Blume–Emery–Griffiths model on the kagome lattice, with J₁, J₃, K₁ and D

The infinite kagome lattice consists of the integer points (x, y) with x and y not both even, with metric R² = x² + xy + y². Each site has a spin S = 0 or ±1, and H = Σ J SᵢSⱼ + Σ K Sᵢ²Sⱼ² + Σ D Sᵢ², counting each pair once, with couplings labelled by symmetry class.

class | R² | example | pairs per site
1 | 1 | (1,0) to (0,1) | 2
3 | 4 | (0,1) to (2,1), a site at its midpoint | 2

Bound the ground-state energy per site, E₀, for (J₁, J₃, K₁, D) = (4, 1, 1, 1), (3, −1, 2, 1), (6, 3, 5, 4), (3, 1, −1, −1), (3, 2, −2, 1), (2, −1, −2, 1) and (−3, 1, 1, 1).

With spatial averages Q = ⟨S²⟩, C = ⟨SᵢSⱼ⟩ and X = ⟨Sᵢ²Sⱼ²⟩, the energy per site is E = 2J₁C₁ + 2J₃C₃ + 2K₁X₁ + DQ. An inequality that holds in every state of a small cluster can be averaged over all the cluster's symmetry images. That makes it a linear constraint on these moments in any configuration, periodic or not. Below, a, b, c, … are the values on a cluster's sites, in order, and brackets give the classes of their pairs. Each step adds a constraint that the last optimum violates, and minimizes E again. The steps were picked from a wider search, with the final certificate known.

For (4, 1, 1, 1), E = Q + 8C₁ + 2C₃ + 2X₁. Term by term, E ≥ −10 at the moments (Q, C₁, C₃, X₁) = (0, −1, −1, 0).
On the pair a (1,0), b (0,1) [in class 1], ab + a²b² ≥ 0 in all 3² states, so L₁ = C₁ + X₁ ≥ 0. It was −1 at the last optimum; now linear programming gives E ≥ −8 at (0, −1, −1, 1).
On the sites of L₁, a² + b² − 2a²b² ≥ 0 in all 3² states, so L₂ = Q − X₁ ≥ 0. It was −1; now E ≥ −7 at (1, −1, −1, 1).
On the equilateral triangle a (1,0), b (0,1), c (1,1) [all pairs in class 1], 2a² + 2b² + 2c² + 3ab + 3ac + 3bc − a²b² − a²c² − b²c² ≥ 0 in all 3³ states, so L₃ = 2Q + 3C₁ − X₁ ≥ 0. It was −2; now E ≥ −4 at (1, −1/2, −1, 1/2).
On the sites of L₁, −a² − b² + a²b² ≥ −1 in all 3² states, so L₄ = 1 − 2Q + X₁ ≥ 0. It was −1/2; now E ≥ −10/3 at (2/3, −1/3, −1, 1/3).
On (0,1), (1,1), (2,1) [ab, bc in class 1; ac in 3], a² + c² + ab + 2ac + bc ≥ 0 in all 3³ states, so L₅ = Q + C₁ + C₃ ≥ 0. It was −2/3; now E ≥ −2 at (2/3, −1/3, −1/3, 1/3).
The certificate is E + 2 = (3/2)L₁ + (3/2)L₃ + 2L₄ + 2L₅, in which no term is negative. From above, a search of periodic cells suggests S = −1 where x − y ≡ 0 mod 3; S = +1 for 1; otherwise S = 0 (9-site √3×√3 cell). Per cell SᵢSⱼ sums to −6 over 18 and −6 over 18 pairs, which matches the optimum, so E₀ = −2.
Relative to the ordering energy (a uniformly random configuration’s energy minus this one’s), 14/9 + 2 = 32/9, the gap went 225%, 169%, 141%, 56%, 38%, 0, and dropping one constraint reopens it to 14% (L₁), 84% (L₃), 28% (L₄) or 38% (L₅). For general couplings the multipliers are (4K₁ + D − 2J₃)/2 on L₁, (4J₁ − 2J₃ − 4K₁ − D)/6 on L₃, (2J₁ + 2J₃ − 2K₁ − 2D)/3 on L₄ and 2J₃ on L₅. Varying J₃ alone, the proof holds for 0 ≤ J₃ ≤ 5/2. Below 0 the structure is beaten by S = −1 at (1,0); S = +1 at (0,1); otherwise S = 0, with periods (2,0), (0,2) (3-site cell), with moments (2/3, −1/3, 2/3, 1/3).

For (3, −1, 2, 1), E = Q + 6C₁ − 2C₃ + 4X₁. With L₁ to L₅, E ≥ −2 at (0, 0, 1, 0).
On (0,1), (2,1) [in class 3], the integer N = a−b has ⟨N⟩ = 0 and ⟨N²⟩ = 2Q − 2C₃, so N(N−1) ≥ 0 gives L₆ = Q − C₃ ≥ 0. It was −1; now E ≥ −4/3 at (2/3, −1/3, 2/3, 1/3).
The certificate is E + 4/3 = (7/2)L₁ + (5/6)L₃ + (4/3)L₄ + 2L₆. Take S = −1 at (1,0); S = +1 at (0,1); otherwise S = 0, with periods (2,0), (0,2) (3-site cell). Per cell SᵢSⱼ sums to −2 over 6 and 4 over 6 pairs, which matches the optimum, so E₀ = −4/3.
Relative to the ordering energy, 22/9 + 4/3 = 34/9, the gap went 18%, 0, and dropping one constraint reopens it to 31% (L₁), 44% (L₃), 18% (L₄) or 18% (L₆). For general couplings the multipliers are (2J₃ + 4K₁ + D)/2 on L₁, (4J₁ − 2J₃ − 4K₁ − D)/6 on L₃, (2J₁ − 4J₃ − 2K₁ − 2D)/3 on L₄ and −2J₃ on L₆. Varying J₃ alone, the proof holds for −9/2 ≤ J₃ ≤ 0. Below −9/2 the structure is beaten by S = −1 where y ≡ 0 mod 2; otherwise S = +1 (3-site cell), with moments (1, −1/3, 1, 1). Above 0 it is beaten by S = −1 where x − y ≡ 0 mod 3; S = +1 for 1; otherwise S = 0 (9-site √3×√3 cell), with moments (2/3, −1/3, −1/3, 1/3).

For (6, 3, 5, 4), E = 4Q + 12C₁ + 6C₃ + 10X₁. With L₁ to L₆, E ≥ −1 at (1/2, 0, −1/2, 0).
On the sites of L₃, −a² − b² − c² + a²b² + a²c² + b²c² ≥ −1 in all 3³ states, so L₇ = 1 − 3Q + 3X₁ ≥ 0. It was −1/2; now E ≥ −2/3 at (1/3, 0, −1/3, 0).
The certificate is E + 2/3 = 6L₁ + 6L₅ + (2/3)L₇ + 2X₁. Take S = −1 where y ≡ 0 mod 4; S = +1 for 2; otherwise S = 0 (6-site cell). Per cell SᵢSⱼ sums to 0 over 12 and −4 over 12 pairs, which matches the optimum, so E₀ = −2/3.
Relative to the ordering energy, 64/9 + 2/3 = 70/9, the gap went 4.3%, 0, and dropping one constraint reopens it to 17% (L₁), 69% (L₅) or 4.3% (L₇). The simpler choice of S = 0 everywhere has moments (0, 0, 0, 0), so the certificate's nonzero term is L₇ = 1, and it lies (2/3)·1 = 2/3 above the lower bound.

For (3, 1, −1, −1), E = −Q + 6C₁ + 2C₃ − 2X₁. With L₁ to L₇, E ≥ −19/3 at (1, −1/3, −2/3, 1).
On the sites of L₅, a² + 2b² + c² + 2ab + 2ac + 2bc − a²b² − b²c² ≥ 0 in all 3³ states, so L₈ = 2Q + 2C₁ + C₃ − X₁ ≥ 0. It was −1/3; now E ≥ −17/3 at (1, −1/3, −1/3, 1).
The certificate is E + 17/3 = (2/3)L₃ + (2/3)L₄ + 2L₈ + 5(1 − Q). Take S = −1 where 2x + y ≡ 0, 1 mod 4; otherwise S = +1 (6-site cell). Per cell SᵢSⱼ sums to −4 over 12 and −4 over 12 pairs, which matches the optimum, so E₀ = −17/3.
Relative to the ordering energy, −14/9 + 17/3 = 37/9, the gap went 16%, 0, and dropping one constraint reopens it to 32% (L₃), 5.4% (L₄) or 16% (L₈). As X₁ = 1 + L₄ − 2(1 − Q), and X₁ ≤ 1 always, any configuration within ε of E₀ has 1 − (2/5)ε ≤ X₁ ≤ 1.

For (3, 2, −2, 1), E = Q + 6C₁ + 4C₃ − 4X₁. With L₁ to L₈, E ≥ −7 at (1, 0, −1, 1).
The certificate is E + 7 = 2L₅ + 2L₈ + 5(1 − Q) + 2(1 − X₁). Take S = −1 at (1,0), (3,0), (0,1), (1,1), (0,3), (3,3); otherwise S = +1, with periods (4,0), (0,4) (12-site 2×2 cell). Per cell SᵢSⱼ sums to 0 over 24 and −24 over 24 pairs, which matches the optimum, so E₀ = −7.
Relative to the ordering energy, −10/9 + 7 = 53/9, dropping one constraint reopens the gap to 11% (L₈). Dropping just L₅ costs nothing. For general couplings the multipliers are 4J₃ − 2J₁ on L₅, 2J₁ − 2J₃ on L₈, 2J₁ − D on (1 − Q) and 2J₃ − 2J₁ − 2K₁ on (1 − X₁). Varying D alone, the proof holds for D ≤ 6.

For (2, −1, −2, 1), E = Q + 4C₁ − 2C₃ − 4X₁. With L₁ to L₈, E ≥ −19/3 at (1, −1/3, 1, 1).
The certificate is E + 19/3 = (4/3)L₃ + (5/3)(1 − Q) + 2(1 − C₃) + (8/3)(1 − X₁). Take S = −1 where y ≡ 0 mod 2; otherwise S = +1 (3-site cell). Per cell SᵢSⱼ sums to −2 over 6 and 6 over 6 pairs, which matches the optimum, so E₀ = −19/3.
Relative to the ordering energy, −10/9 + 19/3 = 47/9, dropping one constraint reopens the gap to 51% (L₃). As C₁ = −1/3 + (1/3)L₃ + (2/3)(1 − Q) − (1/3)(1 − X₁), any configuration within ε of E₀ has −1/3 − (1/8)ε ≤ C₁ ≤ −1/3 + (2/5)ε.

For (−3, 1, 1, 1), E = Q − 6C₁ + 2C₃ + 2X₁. With L₁ to L₈, E ≥ −8 at (0, 1, −1, 0).
On the sites of L₁, (a−b)(a−b−1) ≥ 0 gives L₉ = Q − C₁ ≥ 0. It was −1; now E ≥ −5 at (1, 1, −1, 1).
On the sites of L₅, (2b−a−c)(2b−a−c−1) ≥ 0 gives L₁₀ = 3Q − 4C₁ + C₃ ≥ 0. It was −2; now E ≥ −15/7 at (5/7, 2/7, −1, 3/7).
On the sites of L₆, a² + b² + 2ab ≥ 0 in all 3² states, so L₁₁ = Q + C₃ ≥ 0. It was −2/7; now E ≥ −2 at (2/3, 1/3, −2/3, 1/3).
On the sites of L₅, a² + 2b² + c² − 2ab + 2ac − 2bc − a²b² − b²c² ≥ 0 in all 3³ states, so L₁₂ = 2Q − 2C₁ + C₃ − X₁ ≥ 0. It was −1/3; now E ≥ −5/3 at (2/3, 1/2, 0, 1/3).
On the sites of L₁, −ab + a²b² ≥ 0 in all 3² states, so L₁₃ = −C₁ + X₁ ≥ 0. It was −1/6; now E ≥ −4/3 at (2/3, 1/3, −1/3, 1/3).
On a cluster of 8 sites, optimized weights (not listed), checked on all 3⁸ states, give L₁₄ = 32 − 20Q − 87C₁ + 32C₃ + 51X₁ ≥ 0. It was −4; now E ≥ −11/9 at (7/9, 5/9, 1/9, 5/9).
The certificate is E + 11/9 = (1/3)L₄ + (10/9)L₁₂ + (49/36)L₁₃ + (1/36)L₁₄. Take S = 0 where x − y ≡ 1, 7 mod 12; S = −1 for 0, 8, 9, 10, 11; otherwise S = +1 (18-site cell). Per cell SᵢSⱼ sums to 20 over 36 and 4 over 36 pairs, which matches the optimum, so E₀ = −11/9.
Relative to the ordering energy, 14/9 + 11/9 = 25/9, the gap went 244%, 136%, 33%, 28%, 16%, 4.0%, 0, and dropping one constraint reopens it to 1.6% (L₄), 7.8% (L₁₂), 4.3% (L₁₃) or 4.0% (L₁₄). The simpler choice of S = 0 where y ≡ 0, 4 mod 8; S = −1 for 1, 2, 3; otherwise S = +1 (12-site cell) has moments (5/6, 2/3, 1/3, 2/3), so the certificate's nonzero term is L₁₄ = 2, and it lies (1/36)·2 = 1/18 above the lower bound.

The searches whose results were kept took 1 s.